Which solvable potential comes closest to a donor with a Gaussian central cell in five dimensions?

In the continuum in five dimensions, H = −½∇² + V(r) in atomic units, with V(r) = −1/r − 0.5e^(−0.25r²). With n radial nodes, bound the levels (n = 0, ℓ = 0), (n = 0, ℓ = 1), (n = 0, ℓ = 2) and (n = 2, ℓ = 0) by pointwise comparison with solvable potentials. Errors, in brackets, are relative to the binding energy.

Bounds are rounded outwards (lower ones down, upper ones up). Errors and the gap come from the printed numbers.

Let U be V plus the centrifugal term. If U − W ≥ c everywhere, min–max puts each level above c plus W's level, and U − W ≤ c puts it below. Each c is proved in interval arithmetic, for rounded parameters. Only some of the forms tried are listed. On each side the last is the best, leaving aside any that barely improves on a simpler one. Errors are measured from the middle of the node count's interval.

For n = 0, ℓ = 0, U = −1/r − 0.5e^(−0.25r²) + 1/r², and a validated node count gives −0.18450 < E < −0.18449.
- The Pöschl–Teller form, W = ½[α²s(s − 1)/sinh²(αr) − α²b(b + 1) sech²(αr)], has the level ½[−α²(b − s − 2n)²] if b > s + 2n. With α = 0.53, s = 1.69 and b = 2.23: W = 0.163778745/sinh²(0.53r) − 1.011647305 sech²(0.53r) and U − W ≥ −0.15029, tightest at r ≈ 1.2 and 3.7. Adding ½[−(0.53·0.54)²] ≈ −0.04096 gives E ≥ −0.1913 (3.7%).
- The Coulomb form, W = ½[s(s − 1)/r² − b/r], has the level ½[−b²/(2n + 2s)²]. With s = 2 and b = 2: W = 1/r² − 1/r and U − W ≤ 0, tightest at r = ∞. Adding ½[−(2/4)²] ≈ −0.1250 gives E ≤ −0.125 (32%).
- Kratzer, with s = 2.22 and b = 3.93: W = 1.3542/r² − 1.965/r and U − W ≤ 0.2297, tightest at r ≈ 0.84 and 3.0. Adding ½[−(3.93/4.44)²] ≈ −0.3917 gives E ≤ −0.162 (12%).
- The Eckart form, W = ½[s(s − 1)α²/sinh²(αr) − bα coth(αr)], has the level ½[−b²/(2n + 2s)² − α²(n + s)²] if b > 2α(n + s)². With α = 0.17, s = 2.31 and b = 4.5: W = 0.043727145/sinh²(0.17r) − 0.3825 coth(0.17r) and U − W ≤ 0.3848, tightest at r ≈ 0.99 and 3.0. Adding ½[−(4.5/4.62)² − 0.3927²] ≈ −0.5515 gives E ≤ −0.166 (10%).
The gap is 14%. This is how far the two best curves lie from U:
r | 1 | 1.8 | 3.1 | 5 | 7.5
probability inside r | 2% | 14% | 50% | 85% | 98%
Pöschl–Teller, below | 0.0028 | 0.0022 | 0.0007 | 0.0060 | 0.0359
Eckart, above | 0.0011 | 0.0181 | 0.0004 | 0.0401 | 0.0691

For n = 0, ℓ = 1, U = −1/r − 0.5e^(−0.25r²) + 3/r², and a validated node count gives −0.05683 < E < −0.05682.
- Kratzer, with s = 2.43 and b = 1.45: W = 1.73745/r² − 0.725/r and U − W ≥ −0.01498, tightest at r ≈ 9.2. Adding ½[−(1.45/4.86)²] ≈ −0.04451 gives E ≥ −0.0595 (4.7%).
- Pöschl–Teller, with α = 0.097, s = 1.66 and b = 3.66: W = 0.0051542502/sinh²(0.097r) − 0.0802380702 sech²(0.097r) and U − W ≥ −0.03905, tightest at r ≈ 6.8 and 13. Adding ½[−(0.097·2)²] ≈ −0.01882 gives E ≥ −0.0579 (1.9%).
- The oscillator form, W = ½[s(s − 1)/r² + b²r²], has the level ½[b(4n + 2s + 1)]. With s = 3 and b = 0.0233: W = 3/r² + 0.000271445r² and U − W ≤ −0.12236, tightest at r ≈ 12. Adding ½[0.0233·7] ≈ 0.08155 gives E ≤ −0.0408 (28%).
- Pöschl–Teller, with α = 0.077, s = 3 and b = 6.93: W = 0.017787/sinh²(0.077r) − 0.16291380105 sech²(0.077r) and U − W ≤ 0.00008, tightest at r ≈ 10 and ∞. Adding ½[−(0.077·3.93)²] ≈ −0.04579 gives E ≤ −0.0457 (20%).
- Coulomb, with s = 3 and b = 2: W = 3/r² − 1/r and U − W ≤ 0, tightest at r = ∞. Adding ½[−(2/6)²] ≈ −0.05556 gives E ≤ −0.0555 (2.3%).

For n = 0, ℓ = 2, U = −1/r − 0.5e^(−0.25r²) + 6/r², and a validated node count gives −0.0312611 < E < −0.0312610.
- Kratzer, with s = 3.71 and b = 1.76: W = 5.02705/r² − 0.88/r and U − W ≥ −0.003701, tightest at r ≈ 16. Adding ½[−(1.76/7.42)²] ≈ −0.028131 gives E ≥ −0.03184 (1.9%).
- Pöschl–Teller, with α = 0.063, s = 2.69 and b = 4.65: W = 0.00902173545/sinh²(0.063r) − 0.05213777625 sech²(0.063r) and U − W ≥ −0.024082, tightest at r ≈ 10 and 21. Adding ½[−(0.063·1.96)²] ≈ −0.007624 gives E ≥ −0.03171 (1.4%).
- Oscillator, with s = 4 and b = 0.0111: W = 6/r² + 0.000061605r² and U − W ≤ −0.07464, tightest at r ≈ 20. Adding ½[0.0111·9] ≈ 0.04995 gives E ≤ −0.0246 (21%).
- Pöschl–Teller, with α = 0.045, s = 4 and b = 9.16: W = 0.01215/sinh²(0.045r) − 0.09422892 sech²(0.045r) and U − W ≤ 0.00002, tightest at r ≈ 18 and ∞. Adding ½[−(0.045·5.16)²] ≈ −0.02696 gives E ≤ −0.0269 (14%).
- Coulomb, with s = 4 and b = 2: W = 6/r² − 1/r and U − W ≤ 0, tightest at r = ∞. Adding ½[−(2/8)²] ≈ −0.0312500 gives E ≤ −0.031250 (0.035%).

For n = 2, ℓ = 0, U = −1/r − 0.5e^(−0.25r²) + 1/r², and a validated node count gives −0.03579 < E < −0.03578.
- Pöschl–Teller, with α = 0.17, s = 1 and b = 5.33: W = −0.487527105 sech²(0.17r) and U − W ≥ −0.05058, tightest at r ≈ 1.5 and 15. Adding ½[−(0.17·0.33)²] ≈ −0.00157 gives E ≥ −0.0522 (46%).
- Kratzer, with s = 1.28 and b = 1.92: W = 0.1792/r² − 0.96/r and U − W ≥ −0.00049, tightest at r ≈ 41. Adding ½[−(1.92/6.56)²] ≈ −0.04283 gives E ≥ −0.0434 (21%).
- Eckart, with α = 0.051, s = 1.8 and b = 2.62: W = 0.00187272/sinh²(0.051r) − 0.06681 coth(0.051r) and U − W ≥ 0.03795, tightest at r ≈ 19. Adding ½[−(2.62/7.6)² − 0.1938²] ≈ −0.07820 gives E ≥ −0.0403 (13%).
- Oscillator, with s = 2 and b = 0.0037: W = 1/r² + 0.000006845r² and U − W ≤ −0.03588, tightest at r ≈ 42. Adding ½[0.0037·13] ≈ 0.02405 gives E ≤ −0.0118 (67%).
- Pöschl–Teller, with α = 0.026, s = 2 and b = 12.6: W = 0.000676/sinh²(0.026r) − 0.05791968 sech²(0.026r) and U − W ≤ 0.00012, tightest at r ≈ 30 and ∞. Adding ½[−(0.026·6.6)²] ≈ −0.01472 gives E ≤ −0.0146 (59%).
- Coulomb, with s = 2 and b = 2: W = 1/r² − 1/r and U − W ≤ 0, tightest at r = ∞. Adding ½[−(2/8)²] ≈ −0.03125 gives E ≤ −0.0312 (13%).

By these comparisons, the step from (n = 0, ℓ = 1) up to (n = 2, ℓ = 0) is between 0.015 and 0.027, which proves their order.